Quenched free energy of dimers bound cooperatively to a disordered chain

Dimers cover pairs of neighbouring sites of an infinite chain without overlapping. A step adds a site, with weight v if it is empty or u if a dimer starts there, times x if that dimer touches the one before. Steps are independently of type A with v = 4 or B with v = 6, with probabilities 2/3 and 1/3, and x = 2 and u = 1 throughout. Bound γ = lim ⟨ln Z⟩/N = −βf per step.

Bounds are rounded outwards (lower ones down, upper ones up), as are the least and greatest ratios below. Gaps come from the printed numbers.

The state is the last site: empty, a dimer's start or its end. From the old state (row) to the new (column), the transfer matrices are A = [4 1 0; 0 0 1; 4 2 0] and B = [6 1 0; 0 0 1; 6 2 0].

By Jensen, averaging Z itself bounds γ from above: (2/3)A + (1/3)B = [14 3 0; 0 0 3; 14 6 0]/3 has the characteristic polynomial 3λ³ − 14λ² − 6λ + 14 and top eigenvalue 4.8805, so γ ≤ 1.5853. Multiplying each type's matrix by some c > 0 only adds ⟨ln c⟩ to γ, but can improve this annealed bound (Morita). Annealing shifts the types' frequencies to 0.580 and 0.420, and c = (3, 2) counters that. It gives [36 8 0; 0 0 8; 36 16 0]/3, with eigenvalue 12.5913, and subtracting (2/3) ln 3 + (1/3) ln 2 leaves γ ≤ 1.5696. Such weights on runs of 2, 3 and 4 steps give 1.5694095, 1.5694095 and 1.5694095. From below, ln Z is convex in the entries' logarithms, so each entry may be replaced by its geometric mean: [4.5789 1 0; 0 0 1; 4.5789 2 0] has eigenvalue 4.7968, and γ ≥ 1.5679.

End the product of matrices with the column e = (4, 1, 4), which doesn't change γ. A step M after the k steps W multiplies Z by a weighted mean of the ratios of WMe's components to We's, whatever came earlier. So the mean logarithms of the least and greatest ratio bound γ.
k = 0: Ae = (17, 4, 18): 4 to 9/2; Be = (25, 4, 26): 4 to 13/2. So ln 4 ≤ γ ≤ (2/3) ln(9/2) + (1/3) ln(13/2), or 1.386 ≤ γ ≤ 1.627.
k = 1: AAe = (72, 18, 76): 38/9 to 9/2; ABe = (104, 26, 108): 6 to 13/2; BAe = (106, 18, 110): 55/13 to 9/2; BBe = (154, 26, 158): 79/13 to 13/2. So (4/9) ln(38/9) + (2/9) ln 6 + (2/9) ln(55/13) + (1/9) ln(79/13) ≤ γ ≤ (2/3) ln(9/2) + (1/3) ln(13/2), or 1.559 ≤ γ ≤ 1.627.
k = 2: AAAe = (306, 76, 324): 38/9 to 81/19; AABe = (442, 108, 468): 6 to 117/19; ABAe = (442, 110, 460): 55/13 to 115/27; ABBe = (642, 158, 668): 79/13 to 167/27; BAAe = (450, 76, 468): 38/9 to 234/55; BABe = (650, 108, 676): 6 to 338/55; BBAe = (654, 110, 672): 55/13 to 336/79; BBBe = (950, 158, 976): 79/13 to 488/79. So 1.559 ≤ γ ≤ 1.573.
k = 3: AAAAe = (1300, 324, 1376): 344/81 to 81/19; AAABe = (1876, 468, 1984): 496/81 to 117/19; AABAe = (1878, 460, 1988): 497/117 to 115/27; AABBe = (2726, 668, 2884): 721/117 to 167/27; ABAAe = (1876, 468, 1952): 488/115 to 234/55; ABABe = (2708, 676, 2816): 704/115 to 338/55; ABBAe = (2726, 672, 2836): 709/167 to 336/79; ABBBe = (3958, 976, 4116): 6.161 to 488/79; BAAAe = (1912, 324, 1988): 497/117 to 81/19; BAABe = (2760, 468, 2868): 239/39 to 117/19; BABAe = (2762, 460, 2872): 718/169 to 115/27; BABBe = (4010, 668, 4168): 6.165 to 167/27; BBAAe = (2776, 468, 2852): 713/168 to 234/55; BBABe = (4008, 676, 4116): 49/8 to 338/55; BBBAe = (4034, 672, 4144): 259/61 to 336/79; BBBBe = (5858, 976, 6016): 376/61 to 488/79. The unrounded ratios give 1.5688 ≤ γ ≤ 1.5723.

Gaps are relative to the plain annealed bound's excess over the last row's midpoint, 0.0159.
k | sequences | γ ≥ | γ ≤ | gap | time
3 | 16 | 1.5688 | 1.5723 | 22% | <0.01 s
4 | 32 | 1.56884 | 1.56956 | 4.5% | <0.01 s
5 | 64 | 1.56937 | 1.56956 | 1.2% | <0.01 s
6 | 128 | 1.569378 | 1.569418 | 0.25% | <0.01 s
7 | 256 | 1.5694077 | 1.5694173 | 0.060% | <0.01 s
8 | 512 | 1.5694077 | 1.5694099 | 0.014% | <0.01 s
10 | 2,048 | 1.56940934 | 1.56940946 | 0.00075% | 0.01 s

The periodic chain ABA = [100 26 4; 24 6 2; 104 28 4] grows at 1.5688 per step, below γ. Long pure stretches, with eigenvalues 4.24914 and 6.16655, give 1.5709, above γ.